Thermal magnetization of the spin-½ transverse-field Ising antiferromagnet on the square-centred square–octagon lattice at T = 5

The infinite square-centred square–octagon lattice has sites A to E in each cell (x,y). The bonds are A–B, A–C, A–D, A–E(0,−1), B–C, B–D(−1,0), B–E, C–D, C–E, D–E and their translates, where a bare letter means cell 0. Each site has Pauli matrices X, Y, Z, and H is the sum of XᵢXⱼ over bonds and −3 Zᵢ over sites. Bound ⟨Z₁⟩, where spin 1 is on A, in any equilibrium state at temperature T = 5 that has all of H's symmetries.

Bounds are rounded outwards (lower ones down, upper ones up), unless marked "about". Gaps come from the printed numbers.

In equilibrium no local operator a can lower the free energy, which gives the energy–entropy balance ⟨a†[H,a]⟩/T ≥ ⟨a†a⟩ ln(⟨a†a⟩/⟨aa†⟩). The right side is convex, and so at least its tangent (1 + t)⟨a†a⟩ − c⟨aa†⟩ whenever c ≥ eᵗ.

Number the nearby sites 2 = B, 3 = C, 4 = D, 5 = E(0,−1), 6 = D(−1,0), 7 = E. Then [H, X₁] = −6iY₁ and [H, Z₁] = −2iY₁X₂ − 2iY₁X₃ − 2iY₁X₄ − 2iY₁X₅, and so on. Symmetry, with complex conjugation, reduces the averages needed below to m₁ = ⟨Z₁⟩, m₂ = ⟨X₁X₂⟩, m₃ = ⟨X₁X₃⟩ and m₄ = ⟨X₁X₅⟩. Each inequality is scaled to whole numbers.

For a lower bound:
a = X₂ + iY₂ has ⟨a†a⟩ = 2 − 2m₁, ⟨aa†⟩ = 2 + 2m₁ and ⟨a†[H,a]⟩ = −12 + 12m₁ − 4m₂ − 2m₃ − 2m₄, and with t = −1/4, c = 11/14 gives −163 + 383m₁ − 56m₂ − 28m₃ − 28m₄ ≥ 0.
The positive operator (1 + X₂X₃)(1 + X₁X₃) gives 1 + m₂ + 2m₃ ≥ 0.
Added with weights 1, 12, these make −151 + 383m₁ − 44m₂ − 4m₃ − 28m₄ ≥ 0. As no m exceeds 1 in size, m₁ ≥ 75/383, about 0.196.

For an upper bound:
a = X₂ − iY₂ has ⟨a†a⟩ = 2 + 2m₁, ⟨aa†⟩ = 2 − 2m₁ and ⟨a†[H,a]⟩ = 12 + 12m₁ − 4m₂ − 2m₃ − 2m₄, and with t = 3/2, c = 9/2 gives 16 − 29m₁ − 2m₂ − m₃ − m₄ ≥ 0.
The positive operator (1 + X₂X₃)(1 + X₁X₃) gives 1 + m₂ + 2m₃ ≥ 0.
Added with weights 2, 1, these make 33 − 58m₁ − 3m₂ − 2m₄ ≥ 0. As no m exceeds 1 in size, m₁ ≤ 19/29, about 0.655.

Imposing this for every a on k connected sites, at 12 equally spaced t up to ±1.375, with stationarity and positive density matrices on k + 1 sites, is a semidefinite program. Gaps are relative to the last interval's midpoint, 0.508.
k | shapes of k sites | unknown averages | m₁ ≥ | m₁ ≤ | gap | time
1 | 2 | 11 | 0.263 | 0.649 | 76% | 0.1 s
2 | 3 | 49 | 0.422 | 0.563 | 28% | 0.3 s
3 | 5 | 325 | 0.464 | 0.551 | 17% | 6 s

At k = 3, the range is [−0.941, 0.966] without the balance inequalities, [0.464, 0.966] with only the negative t, [0.330, 0.551] with only the positive t, and [0.457, 0.560] with four t up to ±1.125. Leaving out stationarity gives [0.448, 0.554]. At other temperatures, with the t spaced to suit, it is [0.144, 0.152] at T = 20, [0.272, 0.301] at T = 10, [0.657, 0.831] at T = 5/2 and [0.784, 0.958] at T = 5/4.